An atom without the Pauli principle: 50 bosons around a charge 75

In atomic units and in the continuum, 50 bosons of unit mass around a fixed charge 75 have H = Σ (pᵢ²/2 − 75/rᵢ) + Σ 1/rᵢⱼ, with 1225 pairs. Bound the lowest energy E.

Final and intermediate bounds are rounded outwards (lower ones down, upper ones up), with their coefficients rounded in the safe direction. Gaps and percentages come from the printed numbers.

1. No repulsion. All 50 can be in 1s, so E ≥ −50·75²/2 ≥ −140630.

2. Pair projections. Let Pᵢ project particle i on e^(−75r), outside which its energy is at least −5625/8. Two particles in e^(−75r) have ⟨r₁₂⟩ = 7/240, so by Cauchy–Schwarz 1/rᵢⱼ ≥ (240/7)PᵢPⱼ. With n = Σ Pᵢ,
H ≥ −140625/4 − 16875n/8 + (120/7)n(n − 1).
Raising n lowers this while n < 7875/128, so the worst n is 50: E ≥ −140625/4 − 421875/4 + 42000 ≥ −98630.

3. Onsager's inequality with a fitted potential. The kernel (1 − e^(−μr))/r < 1/r is positive definite, and completing its square about a potential u(r)/r with u(0) = 0 gives Σ 1/rᵢⱼ ≥ Σ u(rᵢ)/rᵢ − ½∫(u′² + u″²/μ²)dr − 25μ. Choose a positive orbital φ with the cusp 75, and read off the Φ = u/r that makes it the ground state of p²/2 − 75/r + Φ. The rows are at and near φ's optimized power.
For φ = y^0.5·e^(−51.5r) with y = 1/(1 + 47r), the level is −1326.125 and Φ = 2314.75y + 828.375y². Then u′ = 1486.375y² + 1656.75y³, u″ = −47(2972.75y³ + 4970.25y⁴) and dr = −dy/(47y²), so
∫u′² = (1486.375²/3 + 1486.375·828.375 + 0.8·828.375²)/47 ≤ 53550, ∫u″² = 47·(0.8·1486.375² + 4·1486.375·828.375 + 36·828.375²/7) ≤ 480500000,
and μ = 300 gives E ≥ −50·1326.125 − 53550/2 − 480500000/(2·300²) − 7500 ≥ −103260.
For φ = y^0.9·e^(−46.2r) with y = 1/(1 + 32r), the level is −1067.22 and Φ = 2252.16y + 875.52y². Then u′ = 1376.64y² + 1751.04y³, u″ = −32(2753.28y³ + 5253.12y⁴) and dr = −dy/(32y²), so
∫u′² = (1376.64²/3 + 1376.64·875.52 + 0.8·875.52²)/32 ≤ 76570, ∫u″² = 32·(0.8·1376.64² + 4·1376.64·875.52 + 36·875.52²/7) ≤ 329000000,
and μ = 240 gives E ≥ −50·1067.22 − 76570/2 − 329000000/(2·240²) − 6000 ≥ −100510.
For φ = y²·e^(−35r) with y = 1/(1 + 20r), the level is −612.5 and Φ = 2200y + 1200y². Then u′ = 1000y² + 2400y³, u″ = −20(2000y³ + 7200y⁴) and dr = −dy/(20y²), so
∫u′² = (1000²/3 + 1000·1200 + 0.8·1200²)/20 ≤ 134300, ∫u″² = 20·(0.8·1000² + 4·1000·1200 + 36·1200²/7) ≤ 260200000,
and μ = 200 gives E ≥ −50·612.5 − 134300/2 − 260200000/(2·200²) − 5000 ≥ −106030.

4. A trial state. All 50 in e^(−ζr), where ⟨1/r₁₂⟩ = 5ζ/8, have ⟨H⟩ = 25ζ² − 3750ζ + 6125ζ/8. At ζ = 955/16, E ≤ −50·(955/16)²/2 ≤ −89060.

Result: −98630 ≤ E ≤ −89060. Relative to the trial energy's rise above step 1, 51570, the gaps are 18.6% (pair projections) and 22.2% (Onsager, fitted orbital). The best product state has −89930 (uncertified), 8700 above the lower bound and 870 below the upper. For the power 0.9, the terms in μ come to about 8860, or 77.4% of that bound's gap of 11450.

Second case. 50 bosons of unit mass around a fixed charge 100 have H = Σ (pᵢ²/2 − 100/rᵢ) + Σ 1/rᵢⱼ, with 1225 pairs.

1. No repulsion. All 50 can be in 1s, so E ≥ −50·100²/2 = −250000.

2. Pair projections. Let Pᵢ project particle i on e^(−100r), outside which its energy is at least −1250. Two particles in e^(−100r) have ⟨r₁₂⟩ = 7/320, so by Cauchy–Schwarz 1/rᵢⱼ ≥ (320/7)PᵢPⱼ. With n = Σ Pᵢ,
H ≥ −62500 − 3750n + (160/7)n(n − 1).
Raising n lowers this while n < 2625/32, so the worst n is 50: E ≥ −62500 − 187500 + 56000 = −194000.

3. Hulthén screening. With v = δ/(e^(δr) − 1), 50 bosons in the potential −100v have at least S = −25(100 − δ/2)² = −250000 + 2500δ − 25δ²/4. A cloud with potential Q(1/r − v) turns p²/2 − 100/r into Q/100 of the screened operator plus 1 − Q/100 of the bare one, and each is filled separately. The kernel w = 1/r − v has a positive Fourier transform (Mathieu's inequality), and w(0) = δ/2. So the w-energy of 50 unit charges and a central −Q, self-energies included, isn't negative: Σ 1/rᵢⱼ ≥ QΣ w(rᵢ) − (50 + Q²)δ/4. The rows show the best Q from a scan of integers, and a few others.
Q = 25: E ≥ (1/4)S − (3/4)·250000 − (50/4 + 625/4)δ ≥ −250000 + 456.2δ − 1.563δ², at least −216800 for δ = 150.
Q = 34: E ≥ (17/50)S − (33/50)·250000 − (50/4 + 1156/4)δ ≥ −250000 + 548.5δ − 2.125δ², at least −214700 for δ = 130.
Q = 50: E ≥ (1/2)S − (1/2)·250000 − (50/4 + 2500/4)δ ≥ −250000 + 612.5δ − 3.125δ², at least −220000 for δ = 98.

4. Onsager's inequality with a fitted potential. The kernel (1 − e^(−μr))/r < 1/r is positive definite, and completing its square about a potential u(r)/r with u(0) = 0 gives Σ 1/rᵢⱼ ≥ Σ u(rᵢ)/rᵢ − ½∫(u′² + u″²/μ²)dr − 25μ.
For φ = y^0.3·e^(−77.5r) with y = 1/(1 + 75r), the level is −3003.125 and Φ = 3431.25y + 1096.875y². Then u′ = 2334.375y² + 2193.75y³, u″ = −75(4668.75y³ + 6581.25y⁴) and dr = −dy/(75y²), so
∫u′² = (2334.375²/3 + 2334.375·1096.875 + 0.8·1096.875²)/75 ≤ 71200, ∫u″² = 75·(0.8·2334.375² + 4·2334.375·1096.875 + 36·1096.875²/7) ≤ 1560000000,
and μ = 400 gives E ≥ −50·3003.125 − 71200/2 − 1560000000/(2·400²) − 10000 ≥ −200700.
For φ = y^0.6·e^(−71.8r) with y = 1/(1 + 47r), the level is −2577.62 and Φ = 3350.16y + 1060.32y². Then u′ = 2289.84y² + 2120.64y³, u″ = −47(4579.68y³ + 6361.92y⁴) and dr = −dy/(47y²), so
∫u′² = (2289.84²/3 + 2289.84·1060.32 + 0.8·1060.32²)/47 ≤ 108000, ∫u″² = 47·(0.8·2289.84² + 4·2289.84·1060.32 + 36·1060.32²/7) ≤ 925400000,
and μ = 300 gives E ≥ −50·2577.62 − 108000/2 − 925400000/(2·300²) − 7500 ≥ −195600.
For φ = y·e^(−67r) with y = 1/(1 + 33r), the level is −2244.5 and Φ = 3300y + 1089y². Then u′ = 2211y² + 2178y³, u″ = −33(4422y³ + 6534y⁴) and dr = −dy/(33y²), so
∫u′² = (2211²/3 + 2211·1089 + 0.8·1089²)/33 ≤ 151100, ∫u″² = 33·(0.8·2211² + 4·2211·1089 + 36·1089²/7) ≤ 648200000,
and μ = 300 gives E ≥ −50·2244.5 − 151100/2 − 648200000/(2·300²) − 7500 ≥ −198900.

5. A trial state. All 50 in e^(−ζr), where ⟨1/r₁₂⟩ = 5ζ/8, have ⟨H⟩ = 25ζ² − 5000ζ + 6125ζ/8. At ζ = 1355/16, E ≤ −50·(1355/16)²/2 ≤ −179200.

Result: −194000 ≤ E ≤ −179200. Relative to the trial energy's rise above step 1, 70800, the gaps are 20.9% (pair projections), 50.1% (Onsager, Hulthén cloud) and 23.2% (Onsager, fitted orbital). The best product state has −180100 (uncertified). For the power 0.6, the terms in μ come to about 12600, or 76.8% of that bound's gap of 16400.